Testing eleven moments of two boson modes

The a are boson annihilation operators. Does any state have these means?
  (a) ⟨a₁⟩ = −0.2, ⟨a₁²a₂⟩ = 0.4, ⟨a₁†a₁⟩ = 1.1, ⟨a₂†a₂⟩ = 1.1, ⟨a₁†a₁²⟩ = 0.1, ⟨a₁†²a₁²⟩ = 0.1, ⟨a₂†a₁a₂⟩ = −0.15, ⟨a₂†²a₂²⟩ = 0.2, ⟨a₁†a₁²a₂⟩ = 0.1, ⟨a₂†a₁a₂²⟩ = −0.4, ⟨a₁†a₂†a₁a₂⟩ = 0.15
  (b) ⟨a₁⟩ = 0, ⟨a₁²a₂⟩ = −0.4, ⟨a₁†a₁⟩ = 1.35, ⟨a₂†a₂⟩ = 0.45, ⟨a₁†a₁²⟩ = 0.5, ⟨a₁†²a₁²⟩ = 0.3, ⟨a₂†a₁a₂⟩ = 0.2, ⟨a₂†²a₂²⟩ = 0.3, ⟨a₁†a₁²a₂⟩ = 0.1, ⟨a₂†a₁a₂²⟩ = −0.4, ⟨a₁†a₂†a₁a₂⟩ = 0.25
  (c) ⟨a₁⟩ = −0.24, ⟨a₁²a₂⟩ = 0.1, ⟨a₁†a₁⟩ = 0.3, ⟨a₂†a₂⟩ = 0.4, ⟨a₁†a₁²⟩ = 0.1, ⟨a₁†²a₁²⟩ = 0, ⟨a₂†a₁a₂⟩ = 0.18, ⟨a₂†²a₂²⟩ = 0, ⟨a₁†a₁²a₂⟩ = −0.1, ⟨a₂†a₁a₂²⟩ = 0.1, ⟨a₁†a₂†a₁a₂⟩ = 0.04
  (d) ⟨a₁⟩ = −0.98, ⟨a₁²a₂⟩ = 0.1, ⟨a₁†a₁⟩ = 0.26, ⟨a₂†a₂⟩ = 1.74, ⟨a₁†a₁²⟩ = 0.46, ⟨a₁†²a₁²⟩ = 0.16, ⟨a₂†a₁a₂⟩ = −0.42, ⟨a₂†²a₂²⟩ = 0.64, ⟨a₁†a₁²a₂⟩ = −0.3, ⟨a₂†a₁a₂²⟩ = −0.1, ⟨a₁†a₂†a₁a₂⟩ = 0.24

(a) For A = x₁·a₁† + x₂·a₁†a₁ + x₃·a₁a₂ + x₄·a₂†a₂ with real x, every state has ⟨A†A⟩ = xᵀMx ≥ 0. Here Mᵢⱼ is the real part of ⟨Oᵢ†Oⱼ⟩, for the operators O in A. The given means are real, so the adjoint of each operator has the same mean:
  M₁₁ = 1 + ⟨a₁†a₁⟩; M₁₂ = ⟨a₁⟩ + ⟨a₁†a₁²⟩; M₁₃ = ⟨a₁²a₂⟩; M₁₄ = ⟨a₂†a₁a₂⟩
  M₂₂ = ⟨a₁†a₁⟩ + ⟨a₁†²a₁²⟩; M₂₃ = ⟨a₁†a₁²a₂⟩; M₂₄ = ⟨a₁†a₂†a₁a₂⟩
  M₃₃ = ⟨a₁†a₂†a₁a₂⟩; M₃₄ = ⟨a₂†a₁a₂²⟩
  M₄₄ = ⟨a₂†a₂⟩ + ⟨a₂†²a₂²⟩
With the given numbers, M = [[2.1, −0.1, 0.4, −0.15], [−0.1, 1.2, 0.1, 0.15], [0.4, 0.1, 0.15, −0.4], [−0.15, 0.15, −0.4, 1.3]]. No principal 2 × 2 minor is negative. Completing squares,
  20xᵀMx = (1/3)(8x₁ + 2x₂ + 3x₃ − 8x₄)² + (1/42)(55x₁ + 25x₂ + 14x₄)² + (1/1526)(−561x₁ + 109x₂)² − (28078/109)x₁².

The squared forms are independent, so a negative coefficient makes xᵀMx negative for some x, and no state has these means. For example, A = a₁† − 4a₁a₂ − a₂†a₂ demands 1 + ⟨a₁†a₁⟩ + ⟨a₂†a₂⟩ − 2⟨a₂†a₁a₂⟩ − 8⟨a₁²a₂⟩ + 8⟨a₂†a₁a₂²⟩ + 16⟨a₁†a₂†a₁a₂⟩ + ⟨a₂†²a₂²⟩ ≥ 0, but 1 + 1.1 + 1.1 − 2·(−0.15) − 8·0.4 + 8·(−0.4) + 16·0.15 + 0.2 = −0.3.

(b) With the given numbers, M = [[2.35, 0.5, −0.4, 0.2], [0.5, 1.65, 0.1, 0.25], [−0.4, 0.1, 0.25, −0.4], [0.2, 0.25, −0.4, 0.75]]. Completing squares,
  20xᵀMx = (1/5)(−8x₁ + 2x₂ + 5x₃ − 8x₄)² + (1/55)(−44x₁ + 41x₂ + 11x₄)² + (2/99)(253x₁ + 9x₂)² − (11647/9)x₁².

No state has these means: A = a₁† + 4a₁a₂ − a₁†a₁ + 2a₂†a₂ demands 1 − 2⟨a₁⟩ + 2⟨a₁†a₁⟩ + 4⟨a₂†a₂⟩ + 4⟨a₂†a₁a₂⟩ + 8⟨a₁²a₂⟩ − 2⟨a₁†a₁²⟩ + 16⟨a₂†a₁a₂²⟩ + 12⟨a₁†a₂†a₁a₂⟩ − 8⟨a₁†a₁²a₂⟩ + ⟨a₁†²a₁²⟩ + 4⟨a₂†²a₂²⟩ ≥ 0, but 1 + 2·1.35 + 4·0.45 + 4·0.2 + 8·(−0.4) − 2·0.5 + 16·(−0.4) + 12·0.25 − 8·0.1 + 0.3 + 4·0.3 = −0.6.

(c) With the given numbers, M = [[1.3, −0.14, 0.1, 0.18], [−0.14, 0.3, −0.1, 0.04], [0.1, −0.1, 0.04, 0.1], [0.18, 0.04, 0.1, 0.4]]. Completing squares,
  50xᵀMx = (1/2)(5x₁ − 5x₂ + 2x₃ + 5x₄)² + (1/10)(11x₁ + 5x₂ + 29x₄)² + (1/1010)(202x₁ − 177x₄)² − (21739/202)x₄².

No state has these means: A = 2a₁a₂ + a₁†a₁ − a₂†a₂ demands ⟨a₁†a₁⟩ + ⟨a₂†a₂⟩ − 4⟨a₂†a₁a₂²⟩ + 2⟨a₁†a₂†a₁a₂⟩ + 4⟨a₁†a₁²a₂⟩ + ⟨a₁†²a₁²⟩ + ⟨a₂†²a₂²⟩ ≥ 0, but 0.3 + 0.4 − 4·0.1 + 2·0.04 + 4·(−0.1) = −0.02.

(d) With the given numbers, M = [[1.26, −0.52, 0.1, −0.42], [−0.52, 0.42, −0.3, 0.24], [0.1, −0.3, 0.24, −0.1], [−0.42, 0.24, −0.1, 2.38]]. Completing squares,
  50xᵀMx = (1/12)(5x₁ − 15x₂ + 12x₃ − 5x₄)² + (1/36)(−79x₁ + 9x₂ + 23x₄)² + (2/1035)(71x₁ + 230x₄)² − (42154/345)x₁².

No state has these means: A = a₁† + 2a₁a₂ + 2a₁†a₁ demands 1 + 4⟨a₁⟩ + 5⟨a₁†a₁⟩ + 4⟨a₁²a₂⟩ + 4⟨a₁†a₁²⟩ + 4⟨a₁†a₂†a₁a₂⟩ + 8⟨a₁†a₁²a₂⟩ + 4⟨a₁†²a₁²⟩ ≥ 0, but 1 + 4·(−0.98) + 5·0.26 + 4·0.1 + 4·0.46 + 4·0.24 + 8·(−0.3) + 4·0.16 = −0.18.